A wire network of five cells at flux 1/4 per square

· 1 ·
2 3 4
5 · ·

Equal digits mark the unit squares of one cell, and thin wires follow the cells' outlines. With f = 1/4 flux quanta per square, bound the lowest eigenvalue λ of (−i d/ds − a)², where a is the vector potential along a wire and junctions are Kirchhoff. In a superconductor, λ sets the Little–Parks shift of Tc.

Bounds are rounded outwards (lower ones down, upper ones up). Percentages come from the printed bounds.

From the picture's lower left corner, the junctions are at A(1, 2), B(2, 2), C(0, 1), D(1, 1), E(2, 1). A ring of length P whose flux is δ from an integer costs at least (2πδ/P)². Share out each wire's kinetic energy among rings:

cells enclosed | wires | P | flux | level | share | share×level ≥
1 | AB AB′ | 4 | 1/4 | π²/64 | 1/2 | 0.077
2 | AC AD CD | 4 | 1/4 | π²/64 | 1/10 | 0.015
4 | BE BE′ | 4 | 1/4 | π²/64 | 1/2 | 0.077
5 | CD CD′ | 4 | 1/4 | π²/64 | 3/5 | 0.092
1, 3 | AB′ AD BE DE | 6 | 1/2 | π²/36 | 3/10 | 0.082
2, 3 | AB AC BE CD DE | 6 | 1/2 | π²/36 | 1/5 | 0.054
2, 5 | AC AD CD′ | 6 | 1/2 | π²/36 | 3/10 | 0.082
3, 4 | AB AD BE′ DE | 6 | 1/2 | π²/36 | 3/10 | 0.082
1, 2, 3, 4, 5 | AB′ AC BE′ CD′ DE | 12 | 5/4 | π²/576 | 1/10 | 0.001

No wire's shares may exceed 1 in all, and each wire collects share×level from every ring through it. The phase θ is for later.

wire | cells beside it | ℓ | θ = 2πf∫x dy | share used | cost per probability
AB | 1, 3 | 1 | 0 | 1 | 0.077 + 0.054 + 0.082 = 0.213
AB′ | 1 | 3 | −π/2 | 9/10 | 0.077 + 0.082 + 0.001 = 0.160
AC | 2 | 2 | 0 | 7/10 | 0.015 + 0.054 + 0.082 + 0.001 = 0.152
AD | 2, 3 | 1 | −π/2 | 1 | 0.015 + 0.082 + 0.082 + 0.082 = 0.261
BE | 3, 4 | 1 | −π | 1 | 0.077 + 0.082 + 0.054 = 0.213
BE′ | 4 | 3 | −3π/2 | 9/10 | 0.077 + 0.082 + 0.001 = 0.160
CD | 2, 5 | 1 | 0 | 9/10 | 0.015 + 0.092 + 0.054 = 0.161
CD′ | 5 | 3 | π/2 | 1 | 0.092 + 0.082 + 0.001 = 0.175
DE | 3 | 1 | 0 | 9/10 | 0.082 + 0.054 + 0.082 + 0.001 = 0.219

The cheapest wire bounds the whole, so λ ≥ 0.152, set by AC. From above, London's trial state has constant modulus. If its phase winds (0, 0, 0, 0, 0) times around the cells, its loop currents 2πj obey Kirchhoff's equations, with lengths as resistances and winding − flux as the source:

4j₁ − j₃ = −1/4
4j₂ − j₃ − j₅ = −1/4
−j₁ − j₂ + 4j₃ − j₄ = −1/4
−j₃ + 4j₄ = −1/4
−j₂ + 4j₅ = −1/4

Thus j = (−38, −47, −55, −38, −36)/388, and Σj×(right side) = 107/776. Times 4π², over the total length 16, this gives λ ≤ 0.3403. The windings (0, 0, 1, 0, 0) give the next-lowest value, 0.4039.

Solving on each wire gives an exact count. The levels below k² number Σ⌊kℓ/π⌋ plus the negative pivots of the Hermitian matrix with diagonal Σ cot kℓ and off-diagonals −Σexp(iθ)/sin kℓ.

Here every kℓ is below π, so only the pivots count.

k | pivots, A to E | count
0.5545 | 3.63, 1.77, 1.43, 0.525, 0.0012 | 0
0.5546 | 3.63, 1.77, 1.43, 0.522, −0.0018 | 1

The count gives 0.30747 ≤ λ ≤ 0.30759. The rings reach 49% of that upper bound, and London's exceeds it by 11%.

The three methods at this and other fields:

flux f | rings' bound, best shares | λ | London's bound | windings
1/20 | 0.00930 | 0.0135 to 0.0136 | 0.0137 | (0, 0, 0, 0, 0)
1/10 | 0.0372 | 0.0542 to 0.0543 | 0.0545 | (0, 0, 0, 0, 0)
1/5 | 0.115 | 0.214 to 0.215 | 0.218 | (0, 0, 0, 0, 0)
1/4 | 0.162 | 0.30747 to 0.30759 | 0.341 | (0, 0, 0, 0, 0)
3/10 | 0.156 | 0.337 to 0.338 | 0.414 | (0, 0, 1, 0, 0)
2/5 | 0.197 | 0.453 to 0.454 | 0.515 | (0, 0, 1, 0, 0)
1/2 | 0.342 | 0.482 to 0.483 | 0.573 | (0, 0, 1, 0, 1)